Ising model on the honeycomb lattice, with J₁, J₂, W and h

The infinite honeycomb lattice consists of the integer points (x, y) with x − y not divisible by 3, with metric R² = x² + xy + y². Each site has a spin σ = ±1, and H = Σ J σᵢσⱼ + Σ W σᵢσⱼσₖ − Σ h σᵢ, counting each pair once, with couplings labelled by symmetry class. W acts on every image of the equilateral triangle (2,0), (0,1), (1,2) (1 per site).

class | R² | example | pairs per site
1 | 1 | (1,0) to (0,1) | 3/2
2 | 3 | (2,0) to (0,1) | 3

Bound the ground-state energy per site, E₀, for (J₁, J₂, W, h) = (−5, 1, 1, 1), (4, 1, 1, 10), (3, 1, 1, 6), (5, 2, −2, 4) and (10, 1, 1, 21).

With spatial averages M = ⟨σ⟩, C = ⟨σᵢσⱼ⟩ and T = ⟨σᵢσⱼσₖ⟩, the energy per site is E = (3/2)J₁C₁ + 3J₂C₂ + WT − hM. An inequality that holds in every state of a small cluster can be averaged over all the cluster's symmetry images. That makes it a linear constraint on these moments in any configuration, periodic or not. Below, a, b, c, … are the values on a cluster's sites, in order, and brackets give the classes of their pairs. Each step adds a constraint that the last optimum violates, and minimizes E again. The steps were picked from a wider search, with the final certificate known.

For (−5, 1, 1, 1), E = −M − (15/2)C₁ + 3C₂ + T. Term by term, E ≥ −25/2 at the moments (M, C₁, C₂, T) = (1, 1, −1, −1).
On the pair a (2,0), b (0,1) [in class 2], L₁ = ⟨(1−a)(1−b)⟩ = 1 − 2M + C₂ ≥ 0. It was −2 at the last optimum; now linear programming gives E ≥ −23/2 at (0, 1, −1, −1).
On the triangle a (1,0), b (2,0), c (0,1) [ab, ac in class 1; bc in 2], ⟨(b+c−a)²⟩ = 3 − 4C₁ + 2C₂ ≥ 1, as the sum is odd, so L₂ = 1 − 2C₁ + C₂ ≥ 0. It was −2; now E ≥ −13/2 at (1, 1, 1, −1).
On (2,0), (0,1), (1,2), add these lines, whose means follow the arrows:
  −(a + b + c) → −3M
  −(ab + ac + bc) → −3C₂
  3abc → 3T
Over 2³ states the least sum is −3, so L₃ = 1 − M − C₂ + T ≥ 0. It was −2; now E ≥ −29/6 at (1/3, 1/3, −1/3, −1).
On the centred triangle a (1,−1), b (1,0), c (2,0), d (0,1) [ab, bc, bd in 1; ac, ad, cd in 2], ⟨(a−b+c+d−1)²⟩ = 5 − 4M − 6C₁ + 6C₂ ≥ 1, so L₄ = 2 − 2M − 3C₁ + 3C₂ ≥ 0. It was −2/3; now E ≥ −67/14 at (1/7, 3/7, −1/7, −1).
The certificate is E + 67/14 = (51/14)L₂ + (6/7)L₃ + (1/14)L₄ + (1/7)(1 + T), in which no term is negative. From above, a search of periodic cells suggests σ = −1 only where 4x − y ≡ 1, 2, 5, 7, 10, 11 mod 21 (14-site √7×√7 cell). Per cell 6 of 21 and 24 of 42 pairs are antiparallel, which matches the optimum, so E₀ = −67/14.
Relative to the ordering energy (a uniformly random configuration’s energy minus this one’s), 67/14, the gap went 161%, 140%, 36%, 1.0%, 0, and dropping one constraint reopens it to 78% (L₂), 36% (L₃) or 1.0% (L₄). The simpler choice of σ = +1 everywhere has moments (1, 1, 1, 1), so the certificate's nonzero term is 1 + T = 2, and it lies (1/7)·2 = 2/7 above the lower bound.

For (4, 1, 1, 10), E = −10M + 6C₁ + 3C₂ + T. With L₁ to L₄, E ≥ −12 at (1, −1, 1, 1).
On (1,0), (0,1) [in class 1], L₅ = ⟨(1−a)(1−b)⟩ = 1 − 2M + C₁ ≥ 0. It was −2; now E ≥ −10 at (0, −1, −1, −1).
On (2,0), (0,1), (1,2) [all pairs in class 2], (a+b+c)² ≥ 1 gives L₆ = 1 + 3C₂ ≥ 0. It was −2; now E ≥ −8 at (0, −1, −1/3, −1).
On the sites of L₂, (a+b+c)² ≥ 1 gives L₇ = 1 + 2C₁ + C₂ ≥ 0. It was −4/3; now E ≥ −22/3 at (1/3, −1/3, −1/3, −1).
On the sites of L₄, ⟨(a+b+c+d−1)²⟩ = 5 − 8M + 6C₁ + 6C₂ ≥ 1, so L₈ = 2 − 4M + 3C₁ + 3C₂ ≥ 0. It was −4/3; now E ≥ −28/5 at (1/5, −3/5, 1/5, −3/5).
On a (1,−1), b (−1,0), c (1,0), d (2,0), e (0,1), f (−2,2), g (1,2), add:
  −g − 2f − 5(d + e) − 6a − 10c → −29M
  10(ac + cd + ce) → 30C₁
  6ad + 5de + 4ae − (dg + eg) − 2ef → 11C₂
  2(af + fg) − 4bd → 0, in a further class 5, with R² = 9
  4abe + deg → 5T
Over 2⁷ states the least sum is −23, so L₉ = 23 − 29M + 30C₁ + 11C₂ + 5T ≥ 0. It was −8/5; now E ≥ −106/19 at (5/19, −9/19, 3/19, −11/19).
On a (2,−2), b (0,−1), c (1,−1), d (3,−1), e (1,0), f (2,0), g (−1,1), k (0,1), l (2,1), m (0,2), add:
  −(a + b + d + g + l + m) − 2(c + f + k) − 7e → −19M
  2(ac + bc + ce + df + ef + ek + fl + gk + km) → 18C₁
  2(ab + dl + gm) + ae + be + de + eg + el + em − (ad + bg + lm) → 9C₂
  ade + beg + elm → 3T
Over 2¹⁰ states the least sum is −13, so L₁₀ = 13 − 19M + 18C₁ + 9C₂ + 3T ≥ 0. It was −16/19; now E ≥ −50/9 at (1/3, −1/3, 1/9, −5/9).
The certificate is E + 50/9 = (11/12)L₃ + (11/6)L₅ + (11/9)L₈ + (1/36)L₁₀. Take σ = −1 only at (0,−1), (5,0), (0,1), (2,1), (1,3), (1,5), with periods (3,3), (−3,6) (18-site 3×3 cell). Per cell 18 of 27 and 24 of 54 pairs are antiparallel, which matches the optimum, so E₀ = −50/9.
Relative to the ordering energy, 50/9, the gap went 116%, 80%, 44%, 32%, 0.80%, 0.42%, 0, and dropping one constraint reopens it to 8.0% (L₃), 44% (L₅), 8.0% (L₈) or 0.42% (L₁₀). For general couplings the multipliers are (6J₂ + 11W + 3h − 9J₁)/12 on L₃, (3h − 12J₂ − 7W)/6 on L₅, (15J₂ + 2W + 3h − 9J₁)/9 on L₈ and (9J₁ − 6J₂ + W − 3h)/36 on L₁₀. Varying h alone, the proof holds for 19/3 ≤ h ≤ 31/3. Below 19/3 the structure is beaten by σ = −1 only where 4x − y ≡ 1, 4, 8, 11, 17, 19 mod 24 (16-site cell), with moments (1/4, −1/3, 0, −3/4). Above 31/3 it is beaten by σ = −1 only at (0,1), (2,1), with periods (2,2), (−2,4) (8-site 2×2 cell), with moments (1/2, 0, 0, −1/2).

For (3, 1, 1, 6), E = −6M + (9/2)C₁ + 3C₂ + T. With L₁ to L₁₀, E ≥ −53/14 at (1/7, −1/3, −1/7, −1).
On a (1,0), b (2,0), c (−1,1), d (0,1), e (2,1), f (3,1), g (0,2), k (1,2), add:
  −4(d + e) − 5(a + b + g + k) − 6(c + f) → −40M
  6(cd + ef) + 5(ad + be + dg + ek) + 2(ab + gk) → 36C₁
  6(ac + bf + cg + fk) + 4(ag + bk) → 32C₂
  2(ak + bg) − 4de → 0, in a further class 3, with R² = 4
  4(aeg + bdk) → 8T
Over 2⁸ states the least sum is −28, so L₁₁ = 7 − 10M + 9C₁ + 8C₂ + 2T ≥ 0. It was −4/7; now E ≥ −15/4 at (1/4, −1/3, 0, −3/4).
The certificate is E + 15/4 = (19/32)L₃ + (3/4)L₈ + (3/32)L₁₀ + (1/16)L₁₁. Take σ = −1 only where 4x − y ≡ 1, 4, 8, 11, 17, 19 mod 24 (16-site cell). Per cell 16 of 24 and 24 of 48 pairs are antiparallel, which matches the optimum, so E₀ = −15/4.
Relative to the ordering energy, 15/4, the gap went 0.95%, 0, and dropping one constraint reopens it to 6.7% (L₃), 4.0% (L₈), 2.2% (L₁₀) or 0.95% (L₁₁). As T = −3/4 + (13/32)L₃ − (3/4)L₈ − (3/32)L₁₀ + (7/16)L₁₁, any configuration within ε of E₀ has −3/4 − ε ≤ T ≤ −3/4 + 7ε.

For (5, 2, −2, 4), E = −4M + (15/2)C₁ + 6C₂ − 2T. With L₁ to L₁₁, E ≥ −13/2 at (0, −1/3, −1/3, 1).
On (2,0), (0,1), (1,2) [all pairs in class 2; abc in T], L₁₂ = ⟨(1−a)(1−b)(1−c)⟩ = 1 − 3M + 3C₂ − T ≥ 0. It was −1; now E ≥ −61/10 at (1/5, −3/5, 1/5, 1).
On a (1,0), b (2,0), c (0,1), d (2,1), e (0,2), add:
  −(a + d + e) − 2(b + c) → −7M
  2(ab + ac + bd + ce) → 8C₁
  2bc + ad + ae − de → 3C₂
  −ade → −T
Over 2⁵ states the least sum is −5, so L₁₃ = 5 − 7M + 8C₁ + 3C₂ − T ≥ 0. It was −8/5; now E ≥ −23/4 at (0, −1/2, 0, 1).
On a (2,−2), b (3,−2), c (0,−1), d (1,−1), e (3,−1), f (−1,0), g (1,0), k (2,0), l (−1,1), m (0,1), o (2,1), p (0,2), r (1,2), add:
  −(a + b + c + e + f + g + l + o + p + r) → −10M
  2(ab + ad + be + cd + cf + dg + ek + fl + gk + gm + ko + lm + mp + or + pr) → 30C₁
  ae + ag + bd + bk + cg + cl + df + dk + dm + eg + fm + gl + go + gp + km + kr + mr + op → 18C₂
  −(aeg + bdk + cgl + dfm + gop + kmr) → −6T
Over 2¹³ states the least sum is −16, so L₁₄ = 8 − 5M + 15C₁ + 9C₂ − 3T ≥ 0. It was −5/2; now E ≥ −9/2 at (5/23, −9/23, 1/69, 9/23).
The certificate is E + 9/2 = (1/2)L₁₂ + (1/2)L₁₄. Take σ = −1 only where x + y ≡ 0 mod 2 (4-site cell). Per cell 4 of 6 and 8 of 12 pairs are antiparallel, and the moments are (0, −1/3, −1/3, 0), so E₀ = −9/2.
Relative to the ordering energy, 9/2, the gap went 44%, 36%, 28%, 0, and dropping one constraint reopens it to 18% (L₁₂) or 28% (L₁₄). The simpler choice of σ = −1 only where x − y ≡ 2 mod 3 (2-site cell) has moments (0, −1, 1, 0), so the certificate's nonzero terms are L₁₂ = 4 and L₁₄ = 2, and it lies (1/2)·4 + (1/2)·2 = 3 above the lower bound.

For (10, 1, 1, 21), E = −21M + 15C₁ + 3C₂ + T. With L₁ to L₁₄, E ≥ −90/7 at (1/7, −5/7, 3/7, −3/7).
On a cluster of 13 sites, optimized weights (not listed), checked on all 2¹³ states, give L₁₅ = 65 − 87M + 84C₁ + 27C₂ + 15T ≥ 0. It was −16/7; now E ≥ −38/3 at (1/5, −3/5, 13/45, −1/3).
The certificate is E + 38/3 = 6L₅ + (1/4)L₁₃ + (1/12)L₁₅. Take σ = −1 only at (0,−4), (0,−1), (−4,0), (4,0), (8,0), (0,1), (2,1), (5,1), (1,3), (1,5), (0,7), (1,8), with periods (3,3), (−6,9) (30-site cell). Per cell 36 of 45 and 32 of 90 pairs are antiparallel, which matches the optimum, so E₀ = −38/3.
Relative to the ordering energy, 38/3, the gap went 1.5%, 0, and dropping one constraint reopens it to 34% (L₅), 0.62% (L₁₃) or 1.5% (L₁₅). The simpler choice of σ = −1 only at (0,−1), (5,0), (0,1), (2,1), (1,3), (1,5), with periods (3,3), (−3,6) (18-site 3×3 cell) has moments (1/3, −1/3, 1/9, −5/9), so the certificate's nonzero terms are L₁₃ = 8/9 and L₁₅ = 8/3, and it lies (1/4)·(8/9) + (1/12)·(8/3) = 4/9 above the lower bound.

The searches whose results were kept took 3 s.